Ising model on the two-sublattice honeycomb lattice, with J₁, J₂, J₃ and h

The infinite two-sublattice honeycomb lattice consists of the integer points (x, y) with x − y ≡ 1 (type A) or 2 (type B) mod 3, with metric R² = x² + xy + y². Each site has a spin σ = ±1, and H = Σ J σᵢσⱼ − Σ h σᵢ, counting each pair once, with couplings labelled by symmetry class.

class | R² | example | pairs per site
1 | 1 | (1,0) to (0,1), A–B | 3/2
2 | 3 | (1,0) to (0,2), A–A | 3/2
3 | 4 | (1,0) to (−1,0), A–B | 3/2

Bound the ground-state energy per site, E₀, for (J₁, J₂, J₃, h) = (3, 1, −1, 1), (−3, 1, 2, 3), (4, 1, −1, 8), (4, 2, −1, 5), (6, 2, −1, 6) and (5, −1, −2, 6).

With spatial averages M = ⟨σ⟩ and C = ⟨σᵢσⱼ⟩, the energy per site is E = (3/2)J₁C₁ + (3/2)J₂C₂ + (3/2)J₃C₃ − (1/2)hM_A − (1/2)hM_B. An inequality that holds in every state of a small cluster can be averaged over all the cluster's symmetry images. That makes it a linear constraint on these moments in any configuration, periodic or not. Below, a, b, c, … are the values on a cluster's sites, in order, and brackets give the classes of their pairs. Each step adds a constraint that the last optimum violates, and minimizes E again. The steps were picked from a wider search, with the final certificate known.

For (3, 1, −1, 1), E = −(1/2)M_A − (1/2)M_B + (9/2)C₁ + (3/2)C₂ − (3/2)C₃. Term by term, E ≥ −17/2 at the moments (M_A, M_B, C₁, C₂, C₃) = (1, 1, −1, −1, 1).
On the pair a (1,0), b (0,1) [types AB; in class 1], L₁ = ⟨(1−a)(1−b)⟩ = 1 − M_A − M_B + C₁ ≥ 0. It was −2 at the last optimum; now linear programming gives E ≥ −15/2 at (1, −1, −1, −1, 1).
On the triangle a (1,0), b (0,1), c (0,2) [types ABA; ab, bc in class 1; ac in 2], ⟨(a+b+c)²⟩ = 3 + 4C₁ + 2C₂ ≥ 1, as the sum is odd, so L₂ = 1 + 2C₁ + C₂ ≥ 0. It was −2; now E ≥ −9/2 at (1, −1, −1, 1, 1).
On (0,−1), (1,0), (0,1) [types AAB; bc in 1; ab in 2; ac in 3], (b+c−a)² ≥ 1 gives L₃ = 1 + C₁ − C₂ − C₃ ≥ 0. It was −2; now E ≥ −23/6 at (1, −1/3, −1/3, −1/3, 1).
On the centred triangle a (1,0), b (−1,1), c (0,1), d (0,2) [types AABA; ac, bc, cd in 1; ab, ad, bd in 2], ⟨(a+b+c+d−1)²⟩ = 5 − 6M_A − 2M_B + 6C₁ + 6C₂ ≥ 1, so L₄ = 2 − 3M_A − M_B + 3C₁ + 3C₂ ≥ 0. It was −8/3, but (−1/3, 1, −1/3, −1/3, 1) still reaches −23/6.
On (−1,0), (1,0) [types BA; in class 3], L₅ = ⟨(1−a)(1+b)⟩ = 1 + M_A − M_B − C₃ ≥ 0. It was −4/3; now E ≥ −7/2 at (0, 0, −1/3, −1/3, 1).
The certificate is E + 7/2 = (3/2)L₂ + (3/4)L₃ + (1/4)L₄ + (1/4)L₅ + (1/2)(1 − C₃), in which no term is negative. From above, a search of periodic cells suggests σ = −1 only where x + y ≡ 0 mod 2 (4-site cell). Per cell 4 of 6, 4 of 6 and 0 of 6 pairs are antiparallel, which matches the optimum, so E₀ = −7/2.
Relative to the ordering energy (a uniformly random configuration’s energy minus this one’s), 7/2, the gap went 143%, 114%, 29%, 9.5%, 9.5%, 0, and dropping one constraint reopens it to 86% (L₂), 29% (L₃), 9.5% (L₄) or 9.5% (L₅). For general couplings the multipliers are (J₁ + J₂ − h)/2 on L₂, (2J₁ − 4J₂ + h)/4 on L₃, h/4 on L₄, h/4 on L₅ and (2J₂ − J₁ − 3J₃ − h)/2 on (1 − C₃). Varying J₃ alone, the proof holds for J₃ ≤ −2/3.

For (−3, 1, 2, 3), E = −(3/2)M_A − (3/2)M_B − (9/2)C₁ + (3/2)C₂ + 3C₃. With L₁ to L₅, E ≥ −11 at (1, 1, 1, −1/3, −1).
On the sites of L₅, L₆ = ⟨(1−a)(1−b)⟩ = 1 − M_A − M_B + C₃ ≥ 0. It was −2; now E ≥ −9 at (1, −1, 1, −1, −1).
On the sites of L₂, (a−b+c)² ≥ 1 gives L₇ = 1 − 2C₁ + C₂ ≥ 0. It was −2; now E ≥ −6 at (1, −1, 1, 1, −1).
On the sites of L₃, (a−b+c)² ≥ 1 gives L₈ = 1 − C₁ − C₂ + C₃ ≥ 0. It was −2; now E ≥ −5 at (1, −1, 1/3, −1/3, −1).
The certificate is E + 5 = (3/2)L₆ + 2L₇ + (1/2)L₈ + (1 + C₃). Take σ = −1 only where x − y ≡ 1, 2 mod 6 (4-site cell). Per cell 2 of 6, 4 of 6 and 6 of 6 pairs are antiparallel, and the moments are (0, 0, 1/3, −1/3, −1), so E₀ = −5.
Relative to the ordering energy, 5, the gap went 120%, 80%, 20%, 0, and dropping one constraint reopens it to 40% (L₆), 80% (L₇) or 20% (L₈). The simpler choice of σ = +1 everywhere has moments (1, 1, 1, 1, 1), so the certificate's nonzero term is 1 + C₃ = 2, and it lies 2 above the lower bound.

For (4, 1, −1, 8), E = −4M_A − 4M_B + 6C₁ + (3/2)C₂ − (3/2)C₃. With L₁ to L₈, E ≥ −23/4 at (0, 1/2, −1/2, 0, 1/2).
On a (1,−1), b (1,0), c (2,0), d (0,1), e (0,2) [types BABBA], add these lines, whose means follow the arrows:
  −b → −M_A
  −(a + c + d) → −3M_B
  3de + ab + bc + bd → 6C₁
  −3ce → −3C₃
  ac + ad − 2cd → 0, in a further class 2′, with R² = 3
Over 2⁵ states the least sum is −5, so L₉ = 5 − M_A − 3M_B + 6C₁ − 3C₃ ≥ 0. It was −1; now E ≥ −11/2 at (1/2, 1/2, 0, 0, 1).
The certificate is E + 11/2 = (9/4)L₁ + (3/8)L₃ + (5/8)L₄ + (3/8)L₅ + (1/4)L₉. Take σ = −1 only at (1,0), (1,2), with periods (2,2), (−2,4) (8-site 2×2 cell). Per cell 6 of 12, 6 of 12 and 0 of 12 pairs are antiparallel, which matches the optimum, so E₀ = −11/2.
Relative to the ordering energy, 11/2, the gap went 4.5%, 0, and dropping one constraint reopens it to 27% (L₁), 27% (L₄), 1.8% (L₅) or 4.5% (L₉). Dropping just L₃ costs nothing. As C₁ = −(1/2)L₁ − (3/4)L₃ − (1/4)L₄ − (3/4)L₅ + (1/2)L₉, any configuration within ε of E₀ has −2ε ≤ C₁ ≤ 2ε.

For (4, 2, −1, 5), E = −(5/2)M_A − (5/2)M_B + 6C₁ + 3C₂ − (3/2)C₃. With L₁ to L₉, E ≥ −65/14 at (−1/7, 5/7, −3/7, −1/7, 1/7).
The certificate is E + 65/14 = (3/14)L₁ + (9/14)L₂ + (11/14)L₄ + (3/7)L₅ + (5/14)L₉. Take σ = −1 only where 4x − y ≡ 1, 4, 7, 14, 16 mod 21 (14-site √7×√7 cell). Per cell 15 of 21, 12 of 21 and 9 of 21 pairs are antiparallel, which matches the optimum, so E₀ = −65/14.
Relative to the ordering energy, 65/14, dropping one constraint reopens the gap to 1.2% (L₁), 18% (L₂), 51% (L₄), 11% (L₅) or 7.7% (L₉). For general couplings the multipliers are (3J₁ − 6J₂ + 27J₃ + 6h)/14 on L₁, (9J₁ + 3J₂ + 18J₃ − 3h)/14 on L₂, (6J₂ + h − 3J₁ − 6J₃)/14 on L₄, (18J₂ + 3J₃ + 3h − 9J₁)/28 on L₅ and (3J₁ − 6J₂ − 15J₃ − h)/28 on L₉. Varying J₂ alone, the proof holds for 4/3 ≤ J₂ ≤ 5/2. Below 4/3 the structure is beaten by σ = −1 only at (0,−1), (3,−1), (1,0), (−1,1), (3,1), (1,2), (2,3), (4,3), (−1,4), with periods (6,0), (0,6) (24-site 2√3×2√3 cell), with moments (0, 1/2, −1/2, 0, 1/6). Above 5/2 it is beaten by σ = −1 only where x + y ≡ 0 mod 2 (4-site cell), with moments (0, 0, −1/3, −1/3, 1).

For (6, 2, −1, 6), E = −3M_A − 3M_B + 9C₁ + 3C₂ − (3/2)C₃. With L₁ to L₉, E ≥ −63/10 at (1/5, 1/5, −3/5, 1/5, 1/5).
On the centred triangle a (−1,0), b (2,0), c (0,1), d (−1,3) [types BBBB; ac, bc, cd in 2′; ab, ad, bd in a further class 5′, with R² = 9], ⟨(a+b−c+d−1)²⟩ = 5 − 4M_B − 6C₂′ + 6C₅′ ≥ 1, so 2 − 2M_B − 3C₂′ + 3C₅′ ≥ 0. On a (1,−1), b (−1,0), c (1,0), d (2,0), e (0,1) [types BBABB; ac, cd, ce in 1; ab, ad, ae, be, de in 2′; bc in 3; bd in 5′], ⟨(a−b+2c+d+e−1)²⟩ = 9 − 4M_A − 4M_B + 12C₁ − 4C₃ + 2C₂′ − 2C₅′ ≥ 1, so 4 − 2M_A − 2M_B + 6C₁ − 2C₃ + C₂′ − C₅′ ≥ 0. Adding these two with weights 1 and 3 cancels C₂′ and C₅′ and leaves 14 − 6M_A − 8M_B + 18C₁ − 6C₃ ≥ 0, or L₁₀ = 7 − 3M_A − 4M_B + 9C₁ − 3C₃ ≥ 0. It was −2/5; now E ≥ −25/4 at (0, 1/2, −1/2, 0, 1/6).
The certificate is E + 25/4 = (15/16)L₁ + (27/16)L₂ + (7/16)L₄ + (3/8)L₉ + (1/8)L₁₀. Take σ = −1 only at (0,−1), (3,−1), (1,0), (−1,1), (3,1), (1,2), (2,3), (4,3), (−1,4), with periods (6,0), (0,6) (24-site 2√3×2√3 cell). Per cell 27 of 36, 18 of 36 and 15 of 36 pairs are antiparallel, which matches the optimum, so E₀ = −25/4.
Relative to the ordering energy, 25/4, the gap went 0.80%, 0, and dropping one constraint reopens it to 4.0% (L₁), 36% (L₂), 20% (L₄), 1.3% (L₉) or 0.80% (L₁₀). The simpler choice of σ = −1 only where 4x − y ≡ 1, 4, 7, 14, 16 mod 21 (14-site √7×√7 cell) has moments (−1/7, 5/7, −3/7, −1/7, 1/7), so the certificate's nonzero term is L₁₀ = 2/7, and it lies (1/8)·(2/7) = 1/28 above the lower bound.

For (5, −1, −2, 6), E = −3M_A − 3M_B + (15/2)C₁ − (3/2)C₂ − 3C₃. With L₁ to L₁₀, E ≥ −13/2 at (1/3, 0, −2/3, 1/3, 0).
On a cluster of 14 sites, optimized weights (not listed), checked on all 2¹⁴ states, give L₁₁ = 10 − 5M_A − 4M_B + 14C₁ + C₂ − 4C₃ ≥ 0. It was −2/3; now E ≥ −51/8 at (1/3, 1/4, −5/12, 1/6, 5/12).
The certificate is E + 51/8 = (3/2)L₁ + (27/16)L₃ + (3/16)L₁₀ + (3/16)L₁₁. Take σ = −1 only at (3,−2), (0,−1), (−2,0), (1,0), (5,0), (−1,1), (6,1), (1,2), (3,2), (−1,3), (0,4), (1,6), with periods (4,4), (−4,8) (32-site 4×4 cell). Per cell 36 of 48, 18 of 48 and 18 of 48 pairs are antiparallel, and the moments are (1/4, 1/4, −1/2, 1/4, 1/4), so E₀ = −51/8.
Relative to the ordering energy, 51/8, the gap went 2.0%, 0, and dropping one constraint reopens it to 9.8% (L₁), 32% (L₃), 0.84% (L₁₀) or 2.0% (L₁₁). The simpler choice of σ = +1 on type A and σ = −1 on type B has moments (1, −1, −1, 1, −1), so the certificate's nonzero term is L₁₀ = 2, and it lies (3/16)·2 = 3/8 above the lower bound.

The searches whose results were kept took 1 s.